Cutting a seven-site cluster with 14 bonds into fragments: lower bounds in the Hubbard model

The seven sites have one orbital each, and the 14 bonds are 1–2–3–4–5–6, 1–4, 1–5, 1–7, 2–4, 2–5, 2–6, 2–7, 3–7 and 5–7. The Hamiltonian is H = −t Σ hᵢⱼ + Σ εᵢnᵢ + U Σ nᵢ↑nᵢ↓, where hᵢⱼ = Σσ (c†ᵢσ cⱼσ + h.c.) hops along a bond. Here t = 1 and U = 4, so energies are in units of t. The site energy εᵢ is −3 on site 5, and 0 elsewhere.

We bound E₀, the lowest energy of this finite lattice model with six electrons, using interacting pieces of at most five sites.

Bounds are rounded outwards (lower ones down, upper ones up, after a tiny safety margin that can shift even round values), unless marked “about”. Gaps and percentages come from the printed numbers.

From above, the best determinant found, which breaks spin symmetry with |n↑ − n↓| up to 0.77, gives −9.394 and a Lanczos vector of spin 0 over 1225 determinants gives E₀ ≤ −9.957, with a hopping energy of −8.62. For a lower bound, put xᵢ = nᵢ − 1 and qᵢ = xᵢ²/2. Since Σxᵢ = −1, the on-site terms equal 4Σqᵢ − 3x₅ − 5, and any multiple μ(Σxᵢ + 1) can be subtracted. If H is cut into pieces, E₀ is at least the sum of their lowest eigenvalues, each taken over all electron numbers N and spins S (Anderson's bound).

Start with the bonds. Each term is shared equally among those of the 14 pieces that contain it. Here μ = −3.6, which leaves a constant of −1.4. Like pieces share a row.

piece | how many | N, S | energy ≥
−h₁₂ + q₁ + (2/3)q₂ + 0.9x₁ + 0.6x₂ | 3 | 2, 0 | −1.641
−h₁₄ + q₁ + q₄ + 0.9(x₁ + x₄) | 2 | 2, 0 | −1.562
−h₁₅ + q₁ + 0.8q₅ + 0.9x₁ + 0.12x₅ | 3 | 2, 0 | −1.695
−h₂₃ + (2/3)q₂ + (4/3)q₃ + 0.6x₂ + 1.2x₃ | 1 | 2, 0 | −1.615
−h₂₅ + (2/3)q₂ + 0.8q₅ + 0.6x₂ + 0.12x₅ | 1 | 2, 0 | −1.706
−h₂₆ + (2/3)q₂ + 2q₆ + 0.6x₂ + 1.8x₆ | 1 | 2, 0 | −1.622
−h₃₄ + (4/3)q₃ + q₄ + 1.2x₃ + 0.9x₄ | 2 | 2, 0 | −1.513
−h₅₆ + 0.8q₅ + 2q₆ + 0.12x₅ + 1.8x₆ | 1 | 2, 0 | −1.763

So E₀ ≥ −1.4 − 3×1.641 − 2×1.562 − 3×1.695 − 1.615 − 1.706 − 1.622 − 2×1.513 − 1.763 = −24.264. The pieces' ground states disagree: ⟨q₄⟩ is 0.183 in {3, 4} but 0.220 in {4, 5} (the symmetry-averaged trial state has 0.127). Moving a little of a term to the piece where it contributes the higher energy raises the sum.

The next table tunes the shares, then adds a free-electron piece that spans the whole graph (its minimum is −Σ|one-electron levels|), and then lets overlapping pieces trade terms Sᵢ·Sⱼ, xᵢxⱼ and longer hops that cancel in the sum. Each entry has its own tuned μ.

pieces | how many | sites in each | equal | tuned | free piece | trades | gap/hopping energy | seconds
bonds | 14 | 2 | −24.16 | −23.59 | −12.37 | −12.37 | 28% | 0.9
connected triples | 27 | 3 | −18.35 | −15.90 | −11.80 | −11.54 | 18% | 3.6
triangles and squares | 12 | 3–4 | −16.25 | −15.30 | −11.76 | −11.49 | 18% | 1.5
connected sets of four | 30 | 4 | −14.82 | −12.46 | −11.41 | −11.04 | 13% | 10
fused triangles and squares (joined in pairs where they share a bond) | 8 | 4–5 | −12.46 | −11.66 | −11.14 | −10.86 | 10% | 3.1

For the fused triangles and squares, the three steps remove 32%, 21% and 11% of the equal shares' gap. Without the free piece, the tuned bonds, connected triples and triangles and squares do worse than simply dropping U, which gives about −14.09.

Here is a whole certificate on the fused triangles and squares, with the shares from the column “free piece” rounded. Here μ = −1.26, which leaves a constant of −3.74. Pieces that come out identical are added into one. Copies are images under the symmetry (4↔7). A piece's slack is its mean in the symmetry-averaged trial state less its bound.

piece | copies | N, S | energy ≥ | slack
−0.14h₁₂ − 0.58(h₁₄ + h₁₇) − 0.29h₂₃ − 0.33(h₂₄ + h₂₇) − 0.47(h₃₄ + h₃₇) + 2.71q₁ + 1.64q₂ + 2.49q₃ + 2.83(q₄ + q₇) + 1.07x₁ + 0.5x₂ + 0.63x₃ + 1.05(x₄ + x₇) | 1 | 3, 1/2 | −1.297 | 0.175
−0.03(h₁₂ + h₂₄) − 0.06h₁₄ − 0.08(h₁₅ + h₄₅) − 0.05h₂₅ + 0.45q₁ + 0.04q₂ + 0.41q₄ + 0.35q₅ + 0.13x₁ + 0.1x₄ − 0.1x₅ | 2 | 4, 0 | −0.115 | 0.070
−0.08h₁₂ − 0.22(h₁₅ + h₂₅) − 0.33h₂₆ − 0.52h₅₆ − 0.08q₁ + 0.78q₂ + 2.47q₅ + 3.96q₆ + 0.02x₁ + 0.27x₂ − 0.72x₅ + 0.99x₆ | 1 | 3, 1/2 | −0.583 | 0.183
−0.05(h₁₄ + h₁₅ + h₁₇) − 0.02(h₃₄ + h₃₇) − 0.04(h₄₅ + h₅₇) + 0.47q₁ + 0.03q₃ + 0.18(q₄ + q₇) + 0.29q₅ + 0.14x₁ + 0.01x₃ + 0.06(x₄ + x₇) − 0.1x₅ | 1 | 4, 1 | −0.101 | 0.061
−0.28h₂₃ − 0.12(h₂₄ + h₂₇) − 0.16h₂₅ − 0.13(h₃₄ + h₃₇) − 0.09(h₄₅ + h₅₇) + 1.48(q₂ + q₃) + 0.58(q₄ + q₇) + 0.52q₅ + 0.45x₂ + 0.28x₃ + 0.05(x₄ + x₇) − 0.21x₅ | 1 | 5, 1/2 | −0.365 | 0.156
0.02(q₂ + q₅) + 0.04q₆ + 0.02x₆ | 1 | tie, 2 to 3 electrons | −0.001 | 0.011
−0.72h₁₂ − 0.31(h₁₄ + h₁₇) − 0.57h₁₅ − 0.43h₂₃ − 0.52(h₂₄ + h₂₅ + h₂₇) − 0.67h₂₆ − 0.38(h₃₄ + h₃₇) − 0.79(h₄₅ + h₅₇) − 0.48h₅₆ − 0.23x₁ + 0.04x₂ + 0.34x₃ − 0.51x₅ + 0.25x₆ | 1 | free | −4.860 | 0.493

So E₀ ≥ −3.74 − 1.297 − 2×0.115 − 0.583 − 0.101 − 0.365 − 0.001 − 4.860 = −11.177. The slacks of all copies add up to 1.219, which is this certificate's gap up to rounding, and 40% of that lies in the free piece. The best entry in the table of all the cuts gives −10.86 ≤ E₀ ≤ −9.957.